Entropy of a four-state model with exclusions up to second neighbours on the square lattice

Each site of the infinite square lattice is in one of the states a, b, c, d. Nearest neighbours may not form the pairs ad, bb, bc, cc or cd, and diagonal neighbours may not form the pairs ac, cc or dd, in either order. All allowed configurations have weight 1. Bound κ = lim Z^(1/N), where Z sums these weights on a rectangle of N sites with free boundaries. The entropy per site is ln κ.

Bounds are rounded outwards (lower ones down, upper ones up), and the gaps between them come from the printed numbers.

Let λₙ and μₙ be the growth factors of Z per row on an open strip and on a cylinder, with rows of n sites. Building Z column by column instead uses a matrix S that is symmetric, because the weights are mirror symmetric. Rayleigh's principle for S, with half of a strip as trial vector, gives κ^(n−m) ≥ λₙ/λₘ for odd m < n, and tr Sⁿ gives κⁿ ≤ μₙ for even n (Calkin–Wilf).

Each growth factor is the top eigenvalue of a transfer matrix T. Rows equivalent under spatial symmetry form one class, as do those joined by a slash, which continue alike. Entry (i, j) sums the weights of all rows of class j that can follow one of class i. Rows that are forbidden, or that nothing can follow, are left out.

Strip of 1, on a, b, c, d: T = [1 1 1 0; 1 0 0 1; 1 0 0 0; 0 1 0 1] has the characteristic factor x⁴ − 2x³ − 2x² + 3x + 1, so λ₁ ≈ 2.1935.
Strip of 2, on aa, ab, ac/bd: T = [1 2 0; 1 1 2; 0 1 0] has the characteristic factor x³ − 2x² − 3x + 2, so λ₂ ≈ 2.8136. Closing it changes nothing, so μ₂ = λ₂.
Strip of 3, on aaa, aab, aac/bdb/cac, aba, abd, aca/dbd, bab, bac: T = [1 2 0 1 0 0 1 0; 1 1 0 1 1 0 0 0; 0 0 0 1 0 0 0 0; 1 2 4 0 0 0 1 2; 0 1 0 0 0 0 1 1; 0 0 0 0 0 0 1 0; 1 0 0 1 2 2 0 0; 0 0 0 1 1 0 0 0] maps (11, 9, 3, 13, 5, 2, 9, 4) to (51, 38, 13, 58, 22, 9, 38, 18), so 38/9 ≤ λ₃ ≤ 51/11. Numerically, λ₃ ≈ 4.4006.
Cylinder of 3, on aaa, aab: T = [1 3; 1 2], so μ₃ = (3 + √13)/2 ≈ 3.3028.
Strip of 4, on aaaa, aaab, aaac, aaba, aabd, aaca/acac/bdbd/cabd, abab, abac, abdb, acab, baab, baac, babd: T = [1 2 0 2 0 0 2 0 0 0 1 0 0; 1 1 0 2 1 0 1 0 0 0 0 0 1; 0 0 0 1 0 0 1 0 0 0 0 0 0; 1 2 1 1 0 0 1 1 1 0 1 1 0; 0 1 0 0 0 0 1 0 0 0 1 0 0; 0 0 0 0 0 0 1 0 0 0 0 0 0; 1 1 1 1 1 4 1 1 1 1 0 0 1; 0 0 0 1 0 0 1 1 1 0 0 0 0; 0 0 0 1 0 0 1 1 0 0 0 0 0; 0 0 0 0 0 0 1 0 0 0 0 0 1; 1 0 0 2 2 0 0 0 0 0 0 0 0; 0 0 0 1 0 0 0 0 0 0 0 0 0; 0 1 0 0 0 0 1 0 0 1 0 0 1] maps (21, 16, 6, 19, 7, 3, 19, 8, 7, 4, 11, 3, 7) to (140, 108, 38, 126, 46, 19, 126, 53, 46, 26, 73, 19, 46), so 38/6 ≤ λ₄ ≤ 108/16. Numerically, λ₄ ≈ 6.6347.
Cylinder of 4, on aaaa, aaab, aaac/acac/bdbd, abab, abac, abdb: T = [1 4 0 2 0 0; 1 3 0 1 0 1; 0 0 0 1 0 0; 1 2 4 1 2 2; 0 0 0 1 0 1; 0 1 0 1 1 0] maps (54, 42, 8, 47, 11, 17) to (316, 244, 47, 273, 64, 100), so 273/47 ≤ μ₄ ≤ 100/17. Numerically, μ₄ ≈ 5.8242.

Each eigenvalue lies between a Rayleigh quotient and the largest ratio (Tv)ᵢ/vᵢ of a positive vector (Collatz–Wielandt), and what follows uses those enclosures unrounded, or the exact values. The table takes the best m, and gives the least gap so far in ln κ over the entropy, Δ ≈ 0.428 per site. The time at n = 5 includes finding μ₅.
n | m | κ ≥ | κ ≤ | gap/Δ | time
2 | 1 | 1.2826 | 1.6774 | 63% | <0.01 s
3 | 1 | 1.4163 | – | 40% | <0.01 s
4 | 3 | 1.5076 | 1.5535 | 7.0% | <0.01 s
5 | 3 | 1.5221 | – | 4.8% | 0.02 s
6 | 5 | 1.5287 | 1.5382 | 1.4% | 0.05 s
7 | 5 | 1.5308 | – | 1.1% | 0.05 s
8 | 7 | 1.5319 | 1.5346 | 0.41% | 2 s
9 | 7 | 1.5322 | – | 0.37% | 2 s

Parity matters here: λ₃/λ₂ = 1.564 exceeds κ and μ₃^(1/3) = 1.489 is below κ. The trial vector may also weight the states a, b, c, d along each side of the strip: (4, 4, 1, 1) lifts √(λ₃/λ₁) from 1.4163 to 1.5263, and (3, 3, 1, 1) lifts √(λ₅/λ₃) from 1.5221 to 1.5323.

Altogether 1.5323 ≤ κ ≤ 1.5346, so 0.4267 ≤ ln κ ≤ 0.4283. With activities exp(∓0.1) for state a, μ₈ gives κ ≤ 1.4329 and κ ≤ 1.6490. By convexity, with κ ≥ 1.5323, its share ρ of the sites obeys 0.670 ≤ ρ ≤ 0.734.